Cutting an acyclic C₁₂H₁₄ non-Kekulé diradical into fragments: lower bounds in the Hubbard model

The molecule is C₁₂H₁₄, with the SMILES [CH2]C(=C)C(C=CC=C)=C([CH2])C=C. Its 12 carbons, numbered in that order, have one π orbital each, and the 11 bonds are 1–2–3, 4–5–6–7–8, 9–10, 11–12, 2–4, 4–9 and 9–11. The Hamiltonian is H = −t Σ hᵢⱼ + U Σ nᵢ↑nᵢ↓, where hᵢⱼ = Σσ (c†ᵢσ cⱼσ + h.c.) hops along a bond. Here t = 1 and U = 6, so energies are in units of t.

We bound E₀, the lowest energy of this finite lattice model with 12 π electrons, using interacting pieces of at most six atoms.

Bounds are rounded outwards (lower ones down, upper ones up, after a tiny safety margin that can shift even round values). Gaps and percentages come from the printed numbers.

From above, the best determinant found, with Sᶻ = 1, gives −3.547 and a Lanczos vector of spin 1 over 853,776 determinants gives E₀ ≤ −4.597, with a hopping energy of −8.39. For a lower bound, put xᵢ = nᵢ − 1 and qᵢ = xᵢ²/2. Since Σxᵢ = 0, the on-site terms equal 6Σqᵢ. If H is cut into pieces, E₀ is at least the sum of their lowest eigenvalues, each taken over all electron numbers N and spins S (Anderson's bound).

Start with the bonds. Each term is shared equally among those of the 11 pieces that contain it. Like pieces share a row.

piece | how many | N, S | energy ≥
−h₁₂ + 6q₁ + 2q₂ | 3 | 2, 0 | −0.8285
−h₂₄ + 2(q₂ + q₄) | 2 | 2, 0 | −1.2361
−h₄₅ + 2q₄ + 3q₅ | 2 | 2, 0 | −1.1085
−h₅₆ + 3(q₅ + q₆) | 2 | 2, 0 | −1.0001
−h₇₈ + 3q₇ + 6q₈ | 2 | 2, 0 | −0.7604

So E₀ ≥ −3×0.8285 − 2×1.2361 − 2×1.1085 − 2×1.0001 − 2×0.7604 = −10.6957. The pieces' ground states disagree: ⟨q₂⟩ is 0.073 in {1, 2} but 0.138 in {2, 4} (the symmetry-averaged trial state has 0.075). Moving a little of a term to the piece where it contributes the higher energy raises the sum.

The next table tunes the shares, then adds a free-electron piece that spans the whole graph (its minimum is −Σ|one-electron levels|), and then lets overlapping pieces trade terms Sᵢ·Sⱼ, xᵢxⱼ and longer hops that cancel in the sum. A piece that lies inside a larger one is dropped.

pieces | how many | atoms in each | equal | tuned | free piece | trades | gap/hopping energy | seconds
bonds | 11 | 2 | −10.696 | −10.426 | −9.322 | −9.322 | 56% | 1.1
stars (an atom and its neighbours) | 7 | 3–4 | −6.171 | −5.145 | −5.145 | −5.098 | 6.0% | 3.2
connected triples | 13 | 3 | −6.952 | −6.018 | −6.018 | −5.928 | 16% | 4.9
connected sets of four | 17 | 4 | −6.943 | −5.054 | −5.054 | −4.964 | 4.4% | 16
bonds with all their neighbours | 6 | 4–6 | −6.096 | −4.889 | −4.889 | −4.825 | 2.7% | 28

For the bonds with all their neighbours, the three steps remove 81%, 0% and 4% of the equal shares' gap.

Here is a whole certificate on the bonds with all their neighbours, with the shares from the column “tuned” rounded. A piece's slack is its mean in the trial state less its bound.

piece | copies | N, S | energy ≥ | slack
−(h₁₂ + h₂₃) − 0.82h₂₄ − 0.23h₄₅ − 0.21h₄₉ + 6(q₁ + q₃) + 6.02q₂ + 3.02q₄ + 0.06q₅ − 0.03q₉ | 1 | 6, 0 | −1.345 | 0.072
−0.18h₂₄ − 0.73h₄₅ − 0.22h₄₉ − 0.55h₅₆ − 0.02q₂ + 3.04q₄ + 5.82q₅ + 0.71q₆ + 0.17q₉ | 1 | 5, 1/2 | −0.748 | 0.135
−0.01(h₄₉ + h₉,₁₀) + 0.04(q₄ + q₉) + 0.05q₁₀ | 1 | 3, 1/2 | −0.012 | 0.004
−0.04h₄₅ − 0.05h₅₆ − 0.01h₆₇ + 0.03q₄ + 0.41q₅ + 0.22q₆ − 0.01q₇ | 1 | 3, 1/2 or 5, 1/2 | −0.049 | 0.010
−0.56h₄₉ − 0.99h₉,₁₀ − (h₉,₁₁ + h₁₁,₁₂) − 0.13q₄ + 5.82q₉ + 5.95q₁₀ + 6(q₁₁ + q₁₂) | 1 | 4, 0 or 6, 0 | −1.610 | 0.031
−0.4h₅₆ − 0.99h₆₇ − h₇₈ − 0.29q₅ + 5.07q₆ + 6.01q₇ + 6q₈ | 1 | 3, 1/2 or 5, 1/2 | −1.137 | 0.051

So E₀ ≥ −1.345 − 0.748 − 0.012 − 0.049 − 1.610 − 1.137 = −4.901. The slacks add up to 0.303, which is this certificate's gap up to rounding, and 45% of that lies in the piece on {2, 4, 5, 6, 9}. The best entry in the table of all the cuts gives −4.825 ≤ E₀ ≤ −4.597.